³⁰P in Elliott's model with Majorana exchange and spin–orbit coupling: Casimir bounds

³⁰P is modelled as seven protons and seven neutrons in the sd shell, a finite basis of six oscillator orbitals, outside ¹⁶O. In MeV,
H = −0.05 Q·Q − 0.2 M − 0.5 Σl·s,
where Q = Σ √(16π/5) r²Y₂ is Elliott's quadrupole operator within the shell (oscillator length 1), M sums the exchange of positions over all pairs, and Σl·s is the spin–orbit coupling. Bound the ground-state energy E.

Bounds are rounded outwards (lower ones down, upper ones up). Gaps come from the printed numbers.

E is at least the sum of the terms' separate minima, which group theory bounds. Q·Q = 4C − 3L(L + 1) ≤ 4C, with the SU(3) Casimir C = λ² + μ² + λμ + 3λ + 3μ. The orbital symmetry is a Young diagram of 14 boxes, with at most four columns (for the four spin–isospin states). Its greatest C comes from giving its rows to orbitals (n_z, n_x, n_y) in an extreme order, with λ = Σ(n_z − n_x) and μ = Σ(n_x − n_y). For [4 4 4 2],
4·(2,0,0) + 4·(1,1,0) + 4·(0,2,0) + 2·(1,0,1) = (14, 12, 2), so (λ, μ) = (2, 10) and C = 160.
Another order gives 4·(2,0,0) + 4·(1,1,0) + 4·(1,0,1) + 2·(0,2,0) = (16, 8, 4), so (λ, μ) = (8, 4) and C = 148.
M is fixed by the diagram, as pairs in a row minus pairs in a column: 19 − 18 = 1.
The best eight of the 16 diagrams are:
diagram | quanta | (λ, μ) | C | M | −0.2 C − 0.2 M
[4 4 4 2] | (14, 12, 2) | (2, 10) | 160 | 1 | −32.2
[4 4 4 1 1] | 4·(2,0,0) + 4·(1,1,0) + 4·(0,2,0) + (1,0,1) + (0,1,1) = (13, 13, 2) | (0, 11) | 154 | −1 | −30.6
[4 4 3 3] | 4·(2,0,0) + 4·(1,1,0) + 3·(1,0,1) + 3·(0,2,0) = (15, 10, 3) | (5, 7) | 145 | −1 | −28.8
[4 4 3 2 1] | 4·(2,0,0) + 4·(1,1,0) + 3·(0,2,0) + 2·(1,0,1) + (0,1,1) = (14, 11, 3) | (3, 8) | 130 | −4 | −25.2
[4 4 2 2 2] | 4·(2,0,0) + 4·(1,1,0) + 2·(1,0,1) + 2·(0,2,0) + 2·(0,1,1) = (14, 10, 4) | (4, 6) | 106 | −7 | −19.8
[4 3 3 3 1] | 4·(2,0,0) + 3·(1,1,0) + 3·(1,0,1) + 3·(0,2,0) + (0,1,1) = (14, 10, 4) | (4, 6) | 106 | −7 | −19.8
[4 4 3 1 1 1] | 4·(2,0,0) + 4·(1,1,0) + 3·(1,0,1) + (0,2,0) + (0,1,1) + (0,0,2) = (15, 7, 6) | (8, 1) | 100 | −7 | −18.6
[4 3 3 2 2] | 4·(2,0,0) + 3·(1,1,0) + 3·(0,2,0) + 2·(1,0,1) + 2·(0,1,1) = (13, 11, 4) | (2, 7) | 94 | −9 | −17

Next, l·s is 1 in d5/2, 0 in s1/2 and −3/2 in d3/2. Filling in that order with protons and with neutrons, Σl·s ≤ 2·[6·1 + 1·0] = 12. Together, E ≥ −32.2 − 0.5·12 = −38.2 MeV.

The density-matrix conditions DQG (⟨O†O⟩ ≥ 0 for O quadratic in the nucleon operators) and T1, T2 (⟨O†O + OO†⟩ ≥ 0 for cubic O) treat the terms together. The caps Q·Q ≤ 640, M ≤ 1 and Σl·s ≤ 12 can be added to them. Gaps to the best upper bound are shares of the quadrupole energy's cap, 32 MeV, and the relaxations' means are uncertified.
method | bound | gap | ⟨Q·Q⟩ | ⟨M⟩ | ⟨Σl·s⟩ | time
separate minima | ≥ −38.20 | 18% | – | – | – | –
DQG | ≥ −47.74 | 48% | 936.69 | 3.43 | 0.44 | 50 ms
DQG, caps | ≥ −35.26 | 8.6% | 640.00 | 0.72 | 6.22 | 50 ms
DQG, T1, T2 | ≥ −35.87 | 10% | 692.46 | 3.29 | 1.16 | 0.6 s
DQG, T1, T2, caps | ≥ −34.23 | 5.3% | 640.00 | 1.00 | 4.04 | 0.6 s
Hartree–Fock | ≤ −29.03 | – | 563.00 | 0.90 | 1.41 | 0.3 s
diagonalization | ≤ −32.52 | – | 634.82 | 0.81 | 1.24 | 10 s

The DQG optimum exceeds Q·Q's cap by 296.69 and M's cap by 2.43. Adding one cap alone raises its bound to −35.26 for Q·Q and −44.77 for M, and the other changes nothing to these digits. With T1 and T2, the optimum exceeds Q·Q's cap by 52.46 and M's cap by 2.29. In the best trial state, the terms fall short of their caps by 0.05·(640 − 634.82) ≈ 0.26 MeV (Q·Q), 0.2·(1 − 0.81) ≈ 0.04 MeV (M) and 0.5·(12 − 1.24) ≈ 5.38 MeV (Σl·s). In all, −34.23 ≤ E ≤ −32.52 MeV, with the lower bound from the row for DQG, T1, T2 and caps, whose own certificate isn't printed. Since no other term can pass its cap, the ground state has ⟨Q·Q⟩ ≥ (32.52 − 0.2·1 − 0.5·12)/0.05 ≥ 526.